Sturmian bounds for HeH₄⁵⁺ as a centred tetrahedron

Nucleus 1 (charge 2) is at the origin; nuclei 2–5 (charge 1) are 3 from the origin along (1,1,1), (1,−1,−1), (−1,1,−1) and (−1,−1,1). They are held fixed. An electron in ℝ³, at distances r₁, …, r₅ from them, has H = −½Δ − 2/r₁ − 1/r₂ − 1/r₃ − 1/r₄ − 1/r₅ in atomic units. We enclose its ground energy E.

Bounds are rounded outwards (lower ones down, upper ones up), and the ratios Mv/v up for E's lower bound and down for its upper one. Gaps and percentages of −E come from the printed bounds.

The point group Td makes the sites within {2–5} equivalent. The table gives the distances Rᵢⱼ, the potential of the other charges Zⱼ, and ⟨H⟩ (rounded up) in each nucleus's own 1s orbital. Distances, overlaps and matrices are shown rounded, but used unrounded.
site | to 1 | to 2 | to 3 | to 4 | to 5 | Σ Zⱼ/Rᵢⱼ | 1s energy
1 | 0 | 3 | 3 | 3 | 3 | 1.33 | −3.33
2 | 3 | 0 | 4.90 | 4.90 | 4.90 | 1.28 | −1.77
Site 1 gives E ≤ −3.33, and merging all 6 units of charge gives E ≥ −18.

In the inner product of −½Δ + k²/2, k/rᵢ = Σₙ Pᵢₙ/n, where Pᵢₙ projects on the n² Sturmians of shell n about site i (hydrogen orbitals, all with exponent k). So H ≥ −k²/2 exactly when K = Σ ZᵢPᵢₙ/n is at most k (Birman–Schwinger). Past shell N, replacing 1/n by 1/(N+1) raises K and gives a lower bound on E, while replacing it by 0 gives an upper bound. As Σₙ Pᵢₙ = 1, either leaves a finite matrix.

For N = 1, K ≤ 3 + ½Σ ZᵢPᵢ₁, and that sum's nonzero eigenvalues are those of Mᵢⱼ = S(Rᵢⱼ)Zⱼ, with the overlap S(R) = (1+kR)e^(−kR). For a positive v, the top one lies between the least and greatest (Mv)ᵢ/vᵢ (Collatz–Wielandt). At k = 4.1, S(3) = 6.1×10⁻⁵ and the rest are under 0.0005. With v = 1 the greatest ratio is 2.001. So K ≤ 3 + 2.001/2 ≤ 4.1, and E ≥ −8.405.
For the upper bound, K ≥ Σ ZᵢPᵢ₁. At k = 1.97, S(3) = 0.019 and S(4.90) = 0.00069. With v = 1 on {1} alone the least ratio is 2.000. So K reaches 2.000 ≥ 1.97, and E ≤ −1.94045.

For N = 2, K ≤ 2 + Σ Zᵢ(2Pᵢ₁/3 + Pᵢ₂/6). The ground state is positive, hence symmetric, which leaves 5 functions: the 1s, the 2s and the 2p that points away from the centroid, each summed over equivalent sites and divided by the root of their number. With w = kR, overlaps along a bond are e^(−w) times −2w²/3 (1s, 2s), 1+w−2w²/3+w³/3 (2s, 2s), 2w(1+w)/3 (1s, facing 2p), w(1+w−w²)/3 (2s, facing 2p), 1+w−w³/3 (parallel 2pσ) and 1+w+w²/3 (2pπ). At k = 3.4, let G be the Gram matrix, and d be 3.4 − 2 divided by 2Zᵢ/3 or Zᵢ/6. Then G ≤ diag(d) proves K ≤ k.
G | 1s on 1 | 2s on 1 | 1s on 2–5 | 2s on 2–5 | 2p on 2–5 | d
1s on 1 | 1.000 | 0.000 | 0.001 | −0.005 | −0.006 | 1.05
2s on 1 | 0.000 | 1.000 | −0.005 | 0.022 | 0.023 | 4.2
1s on 2–5 | 0.001 | −0.005 | 1.000 | −3×10⁻⁵ | −3×10⁻⁵ | 2.1
2s on 2–5 | −0.005 | 0.022 | −3×10⁻⁵ | 1.000 | 0.0002 | 8.4
2p on 2–5 | −0.006 | 0.023 | −3×10⁻⁵ | 0.0002 | 1.000 | 8.4
diag(d) − G has the positive pivots 0.0500, 3.20, 1.10, 7.40 and 7.40, so E ≥ −5.78.

More shells, with k tuned, give these bounds in interval arithmetic. Only functions invariant under Td are needed, as the ground state is positive.
N | functions | tail 6/(N+1) | lower | upper | gap/(−E) | time
1 | 2 | 3 | −8.01 | −2.00 | 181% | 10 ms
2 | 5 | 2 | −5.56 | −2.04 | 106% | 9 ms
3 | 9 | 3/2 | −4.51 | −2.23 | 69% | 10 ms
4 | 16 | 6/5 | −3.95 | −2.56 | 42% | 10 ms
6 | 38 | 6/7 | −3.54 | −3.07 | 14% | 10 ms
8 | 74 | 2/3 | −3.43 | −3.20 | 6.9% | 20 ms
12 | 200 | 6/13 | −3.366 | −3.287 | 2.4% | 60 ms
16 | 422 | 6/17 | −3.349 | −3.311 | 1.1% | 0.2 s
20 | 766 | 2/7 | −3.343 | −3.320 | 0.69% | 0.9 s
From N = 12 to 20 the gap falls like N^−2.4. At N = 20 the printed upper bound still doesn't beat site 1's single orbital, −3.33. An uncertified Ritz calculation in 224 Gaussians gives −3.334.

A cut only misprices the weight beyond it. Here, uncertified, are the N = 20 trial state's weights ⟨Pᵢₙ⟩ in percent, the Gaussians' ⟨1/rᵢ⟩ = −∂E/∂Zᵢ, and the same derivative of the N = 2 lower bound.
site | n=1 | 2 | 3 | 4 | 5 | 6 | 7 | n>7 | ⟨1/rᵢ⟩ | at N=2
1 | 93.1 | 6.7 | 0.2 | <0.1 | <0.1 | <0.1 | <0.1 | <0.1 | 2.00 | 3.33
2 | <0.1 | 0.3 | 2.7 | 11.9 | 23.9 | 20.5 | 9.6 | 31.1 | 0.334 | 1.11
So ⟨−½Δ⟩ ≈ −3.334 + 2×2.00 + 4×0.334 ≈ 2.0. Cutting only some sites from 20 shells to 2 drops the lower bound from −3.343 to −5.556 for {2–5} (67% of −E) and −3.343 for {1} (the same to these digits).

Multiplying every length by t, at N = 20, with the nuclear repulsion U ≥ 3.891/t:
t | E | gap/(−E) | E + U at least
0.25 | [−6.9537, −6.9519] | 0.026% | 8.61
0.5 | [−4.6622, −4.6570] | 0.11% | 3.11
0.75 | [−3.785, −3.772] | 0.34% | 1.40
1 | [−3.343, −3.320] | 0.69% | 0.548
1.25 | [−3.081, −3.047] | 1.1% | 0.0318
1.5 | [−2.908, −2.861] | 1.6% | −0.314
2 | [−2.699, −2.621] | 3.0% | −0.754